The second gap of the optical superlattice 0.6 cos 2x − 1.5 cos 4x + cos 6x

An atom on the infinite line has H = −d²/dx² + V with V = 0.6 cos 2x − 1.5 cos 4x + cos 6x, of period π, in recoil units. Bound the gap between bands 2 and 3.

Bounds are rounded outwards (lower ones down, upper ones up). Percentages, and bounds on the gap for this V, come from the printed numbers.

V is even, so by Floquet theory gap n lies between the levels aₙ and bₙ that grow out of cos nx and sin nx. Here they are a₂ and b₂, of period π. Adding the amplitudes gives V ≥ v = −3.1.

a₂ is the second level among 1, cos 2x, cos 4x, …, where
V × 1 = 0.6 cos 2x − 1.5 cos 4x + cos 6x
V cos 2x = 0.3 − 0.75 cos 2x + 0.8 cos 4x − 0.75 cos 6x + 0.5 cos 8x
V cos 4x = −0.75 + 0.8 cos 2x + 0.3 cos 6x − 0.75 cos 8x + 0.5 cos 10x
Twice the mean of f(H − E)g, for f and g up to cos 4x, is the matrix

  [−2E, 0.6, −1.5]
  [0.6, 3.25 − E, 0.8]
  [−1.5, 0.8, 16 − E]

At E = 3.272 its pivots in Gaussian elimination (exact in sign) are −6.54, 0.0330 and −0.222. As two are negative, min–max gives a₂ < 3.272. On the omitted waves H − E ≥ q² + v − E, where q ≥ 6 is the wave number. So the Schur complement is at least the matrix minus Σ uuᵀ/(q² + v − E), with u each wave's column of couplings. For the lower bound take E = 3.252:

omitted | u | denominator
cos 6x | (1, −0.75, 0.3) | 36 − 3.1 − 3.252 = 29.648
cos 8x | (0, 0.5, −0.75) | 64 − 3.1 − 3.252 = 57.648
cos 10x | (0, 0, 0.5) | 100 − 3.1 − 3.252 = 93.648

The entries that change are
(1, 1): −6.504 − 1/29.648 ≈ −6.5377291
(1, 2): 0.6 + 0.75/29.648 ≈ 0.6252968
(1, 3): −1.5 − 0.3/29.648 ≈ −1.5101187
(2, 2): −0.002 − 0.5625/29.648 − 0.25/57.648 ≈ −0.0253093
(2, 3): 0.8 + 0.225/29.648 + 0.375/57.648 ≈ 0.8140940
(3, 3): 12.748 − 0.09/29.648 − 0.5625/57.648 − 0.25/93.648 ≈ 12.7325373

The pivots become −6.54, 0.0345 and 0.0818. As only one is negative, a₂ ≥ 3.252.

b₂ is the lowest level among sin 2x, sin 4x, sin 6x, …, where
V sin 2x = 0.75 sin 2x − 0.2 sin 4x − 0.75 sin 6x + 0.5 sin 8x
V sin 4x = −0.2 sin 2x + 0.3 sin 6x − 0.75 sin 8x + 0.5 sin 10x
V sin 6x = −0.75 sin 2x + 0.3 sin 4x + 0.3 sin 8x − 0.75 sin 10x + 0.5 sin 12x
Up to sin 6x the matrix is

  [4.75 − E, −0.2, −0.75]
  [−0.2, 16 − E, 0.3]
  [−0.75, 0.3, 36 − E]

At E = 4.729 its pivots are 0.0210, 9.37 and −0.514. As one is negative, b₂ < 4.729. For the lower bound take E = 4.724:

omitted | u | denominator
sin 8x | (0.5, −0.75, 0.3) | 64 − 3.1 − 4.724 = 56.176
sin 10x | (0, 0.5, −0.75) | 100 − 3.1 − 4.724 = 92.176
sin 12x | (0, 0, 0.5) | 144 − 3.1 − 4.724 = 136.176

The entries that change are
(1, 1): 0.026 − 0.25/56.176 ≈ 0.0215497
(1, 2): −0.2 + 0.375/56.176 ≈ −0.1933246
(1, 3): −0.75 − 0.15/56.176 ≈ −0.7526702
(2, 2): 11.276 − 0.5625/56.176 − 0.25/92.176 ≈ 11.2632746
(2, 3): 0.3 + 0.225/56.176 + 0.375/92.176 ≈ 0.3080736
(3, 3): 31.276 − 0.09/56.176 − 0.5625/92.176 − 0.25/136.176 ≈ 31.2664596

The pivots become 0.0215, 9.53 and 0.620. As none is negative, b₂ ≥ 4.724.

So 1.452 ≤ b₂ − a₂ ≤ 1.477. With other numbers of waves in each sector:

waves | a₂ | b₂ | uncertainty/gap | time
2 | [3.243, 3.305] | [4.722, 4.747] | 5.9% | 2 ms
3 | [3.252, 3.272] | [4.7243, 4.7288] | 1.7% | 2 ms
4 | [3.2534, 3.2585] | [4.7245867, 4.7245909] | 0.35% | 2 ms
5 | [3.253687, 3.253710] | [4.7245868, 4.7245894] | 0.0017% | 3 ms
6 | [3.2536884, 3.2536906] | [4.72458685, 4.72458696] | 0.00016% | 2 ms

The gap therefore lies in [1.47089625, 1.47089856].

Perturbatively, a₂ − b₂ is about twice the amplitude for scattering from wave number −2 to 2. Keeping only forward steps:
−2 → 0 → 2: 0.3×0.3/4 ≈ 0.0225
−2 → 2: −0.75
Twice their sum is about −1.46, which is 0.993 times the true value.

Changing one amplitude:

amplitude of cos 6x | a₂ − b₂
−1 | [−1.41, −1.40]
0 | [−1.44, −1.43]
0.5 | [−1.46, −1.45]
1 | [−1.48, −1.47]
2 | [−1.50, −1.49]
3 | [−1.52, −1.51]